Certifying the spin gap of a seven-site cluster with nine bonds in the Hubbard model

The seven sites have one orbital each, and the nine bonds are 1–2–…–7, 1–6, 1–7 and 2–7. The Hamiltonian is H = −t Σ hᵢⱼ + U Σ nᵢ↑nᵢ↓, where hᵢⱼ = Σσ (c†ᵢσ cⱼσ + h.c.) hops along a bond. Here t = 1 and U = 4, so energies are in units of t.

For six electrons in this finite lattice model, E(S) is the lowest energy with total spin S. Which spin lies lowest, and by how much?

Bounds are rounded outwards (lower ones down, upper ones up). Gaps and percentages come from the rounded numbers.

The one-electron levels are −2.7616, −1.3633, −1, 1 (three times) and 2.1249, so six free electrons close a shell below a gap of 2.0000.

S | multiplets | free electrons | E(S) ≤ (numerical eigenvector)
0 | 490 | −10.25 | −6.456
1 | 588 | −8.25 | −5.463
2 | 140 | −5.89 | −4.273
3 | 7 | −2.12 | −2.124

The trial states suggest Δ = E(1) − E(0) ≈ 0.993, but a positive lower bound on Δ needs a lower bound on E(1) above −6.456. We minimize ⟨H⟩ over moments for which ⟨A†B⟩ is a positive semidefinite matrix, and verify the dual solution in interval arithmetic. The sector enters as ⟨A†Z⟩ = 0 for Z = Σnᵢ − 6 and the total Sᶻ − S and S⁺, which annihilate a multiplet's top state. Moments are averaged over the four permutations of the sites that preserve H. Rung 0 draws A and B from 1, cᵢσ, nᵢ, nᵢ↑nᵢ↓, cᵢ↑cᵢ↓ and the spins Sᵢ, and each later rung adds a family, all together with adjoints, spin-rotated images and i ↔ j.

rung | added | moments | seconds | E(0) ≥ | E(1) ≥ | Δ ≥ | Δ ≤
0 | – | 75 and 133 | 0.1 | −10.250 | −8.250 | −1.794 | 4.787
1 | nᵢ↓cᵢ↑ on the 7 sites | 102 and 187 | 0.09 | −6.965 | −6.264 | 0.192 | 1.502
2 | Sᶻᵢcⱼ↑ + S⁻ᵢcⱼ↓ on the 9 bonds | 201 and 397 | 0.2 | −6.651 | −5.731 | 0.725 | 1.188
3 | Sᶻᵢcₖ↑ + S⁻ᵢcₖ↓ on the 8 pairs i, k two bonds apart | 337 and 717 | 0.7 | −6.582 | −5.685 | 0.771 | 1.119
4 | c†c and cc on all 21 pairs (the D, Q and G conditions) | 494 and 1113 | 1.9 | −6.537 | −5.547 | 0.909 | 1.074
5 | nᵢcⱼ↑ on the 9 bonds | 652 and 1448 | 3.7 | −6.531 | −5.532 | 0.924 | 1.068
6 | c†ⱼ↓cᵢ↑cᵢ↓ on the 9 bonds | 853 and 1866 | 5.5 | −6.507 | −5.510 | 0.946 | 1.044

Rung 1 is the first to prove Δ > 0, and the last bracket is 9.9% as wide as the expected gap. For the other spins, rung 1 without the condition on S⁺ gives E(S) ≥ −4.710 for all S ≥ 2. So the ground state is a singlet, and these bounds put every other spin at least 0.946 higher. Here the sectors are small enough for verified Cholesky factorizations of H − E. With the numerical eigenvectors they give −6.4563 ≤ E(0) ≤ −6.4562 and −5.4638 ≤ E(1) ≤ −5.4637, so 0.9924 ≤ Δ ≤ 0.9926. The differences of each rung's two lower bounds, 0.701, 0.920, 0.897, 0.990, 0.999 and 0.997 from rung 1 on, are only estimates. At rung 6, a rotation-invariant mixture with only ⟨S²⟩ ≥ 2 has 853 moments and gives E(1) ≥ −6.072, a loss of 0.562. Keeping Sᶻ = 1 but dropping the condition on S⁺ gives −5.511, a loss of 0.001.

Some uncertified moments at rung 6, beside the symmetry-averaged trial states', are:

moment | S = 0, optimum | S = 0, trial | S = 1, optimum | S = 1, trial
⟨Sᶻ₁⟩ | 0.000 | 0.000 | 0.014 | −0.013
⟨Sᶻ₂⟩ | 0.000 | 0.000 | 0.210 | 0.237
⟨Sᶻ₃⟩ | 0.000 | 0.000 | 0.236 | 0.255
⟨Sᶻ₄⟩ | 0.000 | 0.000 | 0.079 | 0.043
⟨h₁₂⟩ | 0.807 | 0.810 | 0.798 | 0.821
⟨h₁₇⟩ | 1.253 | 1.265 | 1.160 | 1.236
⟨h₂₃⟩ | 1.079 | 1.082 | 0.540 | 0.447
⟨h₃₄⟩ | 1.096 | 1.103 | 0.834 | 0.862
electrons per orbital at −1.3633 | 1.800 | 1.811 | 1.593 | 1.626
electrons per orbital at −1.0000 | 1.779 | 1.790 | 1.230 | 1.187
electrons per orbital at 1.0000 | 0.142 | 0.134 | 0.400 | 0.396
electrons per orbital at 2.1249 | 0.098 | 0.102 | 0.115 | 0.122

For other values of U the first rungs give these lower bounds on Δ.

U | E(0) ≤ | E(1) ≤ | difference | rung 1 | rung 2 | rung 3 | rung 4 | rung 5 | rung 6
−8 | −26.900 | −21.362 | 5.538 | 4.061 | 4.435 | 4.535 | 5.070 | 5.086 | 5.215
−2 | −13.293 | −10.964 | 2.329 | 1.781 | 1.874 | 1.917 | 2.277 | 2.283 | 2.298
1 | −9.022 | −7.287 | 1.735 | 1.511 | 1.658 | 1.676 | 1.730 | 1.731 | 1.733
2 | −7.986 | −6.528 | 1.458 | 0.987 | 1.304 | 1.329 | 1.435 | 1.440 | 1.446
8 | −4.878 | −4.341 | 0.537 | −0.525 | 0.159 | 0.233 | 0.362 | 0.395 | 0.435
16 | −3.789 | −3.501 | 0.288 | −0.790 | −0.135 | −0.034 | 0.077 | 0.126 | 0.172